Three proposed lower bounds for three attracting masses, 1, 3 and 7

In the 3D continuum (ħ = 1), three particles with masses 1, 3 and 7 have
H = p₁²/2 + p₂²/6 + p₃²/14 − 2/r₁₂ − 2/r₁₃ − 3/r₂₃.
E is the bottom of the spectrum at zero total momentum.
Test these claims.
(a) Give the pairs 4/11, 8/11 and 10/11 of their own relative kinetic energy, which divides their ground states by those numbers: E ≥ −(3/2)/(4/11) − (7/4)/(8/11) − 9.45/(10/11).
(b) Replace each −g/r by its tangent in r², −3g/(2d) + gr²/(2d³), with g/d³ = 2mᵢmⱼ. All six modes then have frequency √22, so E ≥ 3√22 − 1.5·(24^(1/3) + 56^(1/3) + 378^(1/3)).
(c) The local energy of exp(−3r₁₂/4 − 7r₁₃/8 − 3.15r₂₃) is at least its value for a large triangle, where the 1/r terms vanish and no cosine exceeds 1: E ≥ (−3/2 − 7/4 − 9.45 − 21/8 − 3.15 − 1.575)/4.

Final and intermediate bounds are rounded outwards (lower ones down, upper ones up) unless marked otherwise, with their coefficients rounded in the safe direction. Gaps come from the printed bounds.

1. A trial state. Any state's mean energy bounds E from above. Put r₁₂ = x + y, r₁₃ = x + z, r₂₃ = y + z, with volume r₁₂r₁₃r₂₃ dx dy dz. For the weight exp(−αx − βy − γz), let Π = αβγ. In units of 1/Π³, the overlap (the integral of 1) is 2(α + β + γ)(αβ + αγ + βγ) − 4Π, and the integral of 1/r₁₂ is 2α²β² + (α + β + γ)Π. By parts, ψ = e^(−F) has ⟨p²⟩ = ⟨∇²F⟩/2. Take ψ = exp(−r₁₂/2 − r₁₃ − 3r₂₃).
ψ² has (α, β, γ) = (3, 7, 8), Π = 168 and overlap 2·18·101 − 4·168 = 2964. 1/r₁₂ gives 2·21² + 3024 = 3906, 1/r₁₃ gives 2·24² + 3024 = 4176 and 1/r₂₃ gives 2·56² + 3024 = 9296.
Then p₁² gives (1/2)·3906 + 4176 = 6129, p₂² gives (1/2)·3906 + 3·9296 = 29841 and p₃² gives 4176 + 3·9296 = 32064. The kinetic energy is (1/2)·6129 + (1/6)·29841 + (1/14)·32064 = 72298/7 and the net attraction is 2·3906 + 2·4176 + 3·9296 = 44052.
Multiplying the exponents by λ gives ⟨H⟩ ≤ 3.4846λ² − 14.862λ. At λ ≈ 2.133, E ≤ −14.862²/(4·3.4846) ≤ −15.84.

2. A bound that holds. Each of these momenta is conjugate to its pair's separation, and is squared using p₁ + p₂ + p₃ = 0:
k₁₂ = 5p₁/6 − p₂/6, k₁₂² = 5p₁²/6 + p₂²/6 − 5p₃²/36
k₁₃ = 0.9p₁ − p₃/10, k₁₃² = 0.9p₁² − 0.09p₂² + p₃²/10
k₂₃ = 0.6p₂ − 0.4p₃, k₂₃² = −0.24p₁² + 0.6p₂² + 0.4p₃²
The kinetic energy is at least 0.347k₁₂² + 0.294k₁₃² + 0.225k₂₃², term by term:
p₁²: (5/6)·0.347 + 0.9·0.294 − 0.24·0.225 ≤ 1/2
p₂²: (1/6)·0.347 − 0.09·0.294 + 0.6·0.225 ≤ 1/6
p₃²: −(5/36)·0.347 + 0.1·0.294 + 0.4·0.225 ≤ 1/14
As ak² − g/r ≥ −g²/(4a), E ≥ −(4/0.347 + 4/0.294 + 9/0.225)/4 ≥ −16.29.

3. The claims.
(a) comes to −16.93 (rounded down), and is sound. At zero total momentum the pairs' kinetic energies add up to the total with the weights (mᵢ + mⱼ)/11, which are 4/11, 8/11 and 10/11.
(b) comes to −6.84 (rounded down), and is false: the trial state lies at least 9 below it. −1/r is concave in r², so its tangents lie above it, and the number is an upper bound.
(c) comes to −5.02 (rounded down), and is false: the trial state lies at least 10.82 below it. Those exponents are half the cusp values, so −1/r₁₂ − 1/r₁₃ − 3/(2r₂₃) is left over and the local energy has no lower bound.

Result: −16.29 ≤ E ≤ −15.84. Relative to the trial state's total binding, 15.84, the gaps are 2.8% (shared kinetic energy) and 6.9% (claim (a)).